Envelope bounds from Coulomb and oscillator tangents

A particle in three dimensions has H = −∇² + V with V = 8r^(3/2) (ħ²/2m = 1). E(n, ℓ) is the level with n radial nodes and angular momentum ℓ. Enclose E(0, 0), E(0, 2) and E(1, 5).

Bounds are rounded outwards (lower ones down, upper ones up). Percentage gaps come from the rounded numbers as printed.

Here V′ = 12√r, and
  (r²V′)′ = 30r^(3/2) ≥ 0
  (V′/r)′ = −6/r^(3/2) ≤ 0
So V is convex in −1/r and concave in r². It lies above each tangent A − Z/r, with levels A − Z²/(2n + 2ℓ + 2)², and below each tangent B + ω²r², with levels B + ω(4n + 2ℓ + 3).

E(0, 0). The best Coulomb contact solves r³V′ = 2, near r = 0.599. At r = 9/16, Z = r²V′ = 729/256 and A = V + rV′ = 135/16, so E ≥ 135/16 − (729/512)² > 6.4. For the oscillator r³V′ = 9/2 near 0.756. At r = 25/36, ω² = V′/(2r) = 36/5 and B = V − rV′/2 = 125/108, so E ≤ 125/108 + 3√(36/5) = 125/108 + 18√5/5 < 9.3.

E(0, 2). The best Coulomb contact solves r³V′ = 18, near r = 1.12. At r = 289/256, Z = r²V′ = 4259571/262144 and A = V + rV′ = 24565/1024, so E ≥ 24565/1024 − (1419857/524288)² > 16.6. For the oscillator r³V′ = 49/2 near 1.23. At r = 81/64, ω² = V′/(2r) = 16/3 and B = V − rV′/2 = 729/256, so E ≤ 729/256 + 7√(16/3) = 729/256 + 28√3/3 < 19.1.

E(1, 5). The best Coulomb contact solves r³V′ = 98, near r = 1.82. At r = 16/9, Z = r²V′ = 4096/81 and A = V + rV′ = 1280/27, so E ≥ 1280/27 − (2048/567)² > 34.3. For the oscillator r³V′ = 289/2 near 2.04. At r = 49/25, ω² = V′/(2r) = 30/7 and B = V − rV′/2 = 686/125, so E ≤ 686/125 + 17√(30/7) < 40.7.

The bounds, and their gap as a share of the state's kinetic energy, are
level | lower | upper | numerical (uncertified) | kinetic energy (uncertified) | gap
E(0, 0) | 6.4 | 9.3 | 8.89 | 3.81 | 76%
E(0, 2) | 16.6 | 19.1 | 18.72 | 8.02 | 31%
E(1, 5) | 34.3 | 40.7 | 39.94 | 17.1 | 37%